Lehmann's bounds on two ¹Σ⁺ levels of BLi⁶⁺ at R = 1 bohr

Two electrons move in the continuum around fixed nuclei: B and Li are a distance R apart, where R = 1. In atomic units Ĥ = h₁ + h₂ + 1/r₁₂, with h = −∇²/2 − 5/r_B − 3/r_Li. Energies omit the nuclear repulsion, 15/1 = 15. The point group is C∞v, of whose rotations about the z axis only multiples of 45° are used to sort the states. In the sector ¹Σ⁺ (totally symmetric), the levels are E₀ ≤ E₁ ≤ …, with each multiplet counted once. Enclose the lowest few together.

Energy bounds are rounded outwards (lower ones and ρ down, upper ones up), and certified gaps are rounded up. The height above E₀ and its percentage come from the printed bounds.

The states of h below −1.65 are counted by the eigenvalues above 1 of its Birman–Schwinger kernel. Expanding that in 1300 Sturmians, with a bound on the rest, shows that eigenvalue number 30 is at most 0.97, so there are only 29: 9×σ + 6×π + 3×δ + φ. Gaussian orbitals |i⟩ approximate those, and 2×σ + 2×π more allow for correlation. Bounds on their residuals prove h ≥ Σ eᵢ|i⟩⟨i| − 1.65(1 − P), where P projects on all 35. These are the main ones used below, with their radius about the centre of charge, their mean inverse distance from each kind of centre (which shows where they sit) and their e:

orbital | √⟨r²⟩ | ⟨1/r_B⟩ | ⟨1/r_Li⟩ | e
1σ | 0.495 | 4.95 | 1.04 | −15.552
2σ | 0.744 | 1.25 | 3.10 | −9.351
3σ | 1.28 | 1.35 | 0.69 | −5.026
4σ | 1.1 | 1.31 | 1.41 | −4.529
5σ | 1.7 | 0.71 | 1.00 | −3.698
6σ | 2.5 | 0.66 | 0.43 | −2.550

Without repulsion a configuration has its bare energy, the sum of its e. A state with an electron outside P is only known to lie above −15.552 − 1.65 = −17.202, a ceiling on every bound from these orbitals. Bazley's projection restores part of the repulsion: by Cauchy–Schwarz, 1/r₁₂ is at least the operator that is (Q r₁₂ Q)⁻¹ on a set Q of configurations and 0 elsewhere, so that replacement lowers every level.

Alone in Q, a configuration is lifted by 1/⟨r₁₂⟩, which is less than its true ⟨1/r₁₂⟩, while the others stay at their bare energies. The lowest few are:

sector | configuration | bare | ⟨r₁₂⟩ | bare + 1/⟨r₁₂⟩ | ⟨1/r₁₂⟩
¹Σ⁺ | (1σ)² | −15.552 − 15.552 = −31.104 | 0.4451 | −28.86 | 3.09
¹Σ⁺ | 1σ 2σ | −15.552 − 9.351 = −24.903 | 0.9866 | −23.89 | 1.28
¹Σ⁺ | 1σ 3σ | −15.552 − 5.026 = −20.578 | 1.084 | −19.66 | 1.29
¹Σ⁺ | 1σ 4σ | −15.552 − 4.529 = −20.081 | 1.091 | −19.16 | 1.31
¹Σ⁺ | 1σ 5σ | −15.552 − 3.698 = −19.250 | 1.785 | −18.69 | 0.698
¹Σ⁺ | (2σ)² | −9.351 − 9.351 = −18.702 | 0.6970 | −17.27 | 1.97
¹Σ⁺ | 1σ 6σ | −15.552 − 2.550 = −18.102 | 2.212 | −17.65 | 0.638

That projection supplies a ρ ≤ Eₙ. Take the lowest n Ritz functions ψ of K correlated Gaussians, with upper bounds λ and residuals r = (Ĥ − λ)ψ. If their matrix of (Ĥ − x)(Ĥ − ρ) has k negative eigenvalues, then at least k levels lie between x and ρ, so Eₙ₋ₖ > x. That is Lehmann's bound. Even with half its kinetic energy, h is certified to stay above −30. So with T the electrons' kinetic energy and any s > 0, Ĥ + c ≥ (T + s)/2 for c = 60 + s/2. Dividing the product by Ĥ + c gives a weighted bound, in which (ρ + c)μ takes the place of ‖r‖² when x is near λ, for a certified μ ≥ 2⟨r|(T + s)⁻¹|r⟩. For comparison, "one by one" estimates the gap from applying that to single functions from the top down, each taking as its ρ the better of the result for the level above and Bazley's bound on it.

¹Σ⁺ has 11·12/2 (σ⊗σ) + 8·9/2 (π⊗π) + 3·4/2 (δ⊗δ) + 1·2/2 (φ⊗φ) = 109 configurations. With Q made from the lowest orbitals:

orbitals | size of Q | E₀ ≥ | E₁ ≥ | E₂ ≥
1 | 1 | −28.858 | −24.903 | −20.578
2 | 3 | −28.815 | −23.845 | −20.578
4 | 4 | −28.808 | −23.844 | −20.578
5 | 7 | −28.763 | −23.839 | −20.081
7 | 16 | −28.739 | −23.790 | −19.614
13 | 22 | −28.734 | −23.789 | −19.611
18 | 47 | −28.717 | −23.780 | −19.575
29 | 73 | −28.712 | −23.775 | −19.573
31 | 94 | −28.531 | −23.735 | −19.484
35 | 109 | −28.478 | −23.726 | −19.478

Take n = 2, ρ = −19.478, s = 20 and c = 70. In brackets is each Ritz value's gap to its weighted lower bound, with both rounded outwards:

K | λ₀ | λ₁ | seconds
8 | −27.999 (2.018) | −23.427 (4.180) | 0.3
16 | −28.151 (0.405) | −23.597 (0.992) | 0.8
32 | −28.175 (0.057) | −23.632 (0.219) | 1.6
64 | −28.1795 (0.0055) | −23.640 (0.020) | 4.2
128 | −28.17984 (0.00041) | −23.6406 (0.0017) | 12
256 | −28.179866 (0.000042) | −23.64072 (0.00018) | 43

At K = 256, the certified gaps compare with the estimates from the matrix's diagonal alone:

level | ‖r‖²/(ρ − λ) | unweighted gap | μ(ρ + c)/(ρ − λ) | weighted gap | one by one
E₀ | 3.07/8.701866 ≈ 0.35 | 0.36 | 7.08×10⁻⁶·50.522/8.701866 ≈ 4.1×10⁻⁵ | 0.000042 | 7.2×10⁻⁵
E₁ | 2.87/4.16272 ≈ 0.69 | 0.69 | 1.42×10⁻⁵·50.522/4.16272 ≈ 0.00017 | 0.00018 | 0.00017

level | leading configurations (uncertified) | best enclosure | height above E₀
E₀ | (1σ)² 98% | [−28.179908, −28.179866] | —
E₁ | 1σ 2σ 98% | [−23.64090, −23.64072] | [4.538966, 4.539188] (±0.0024%)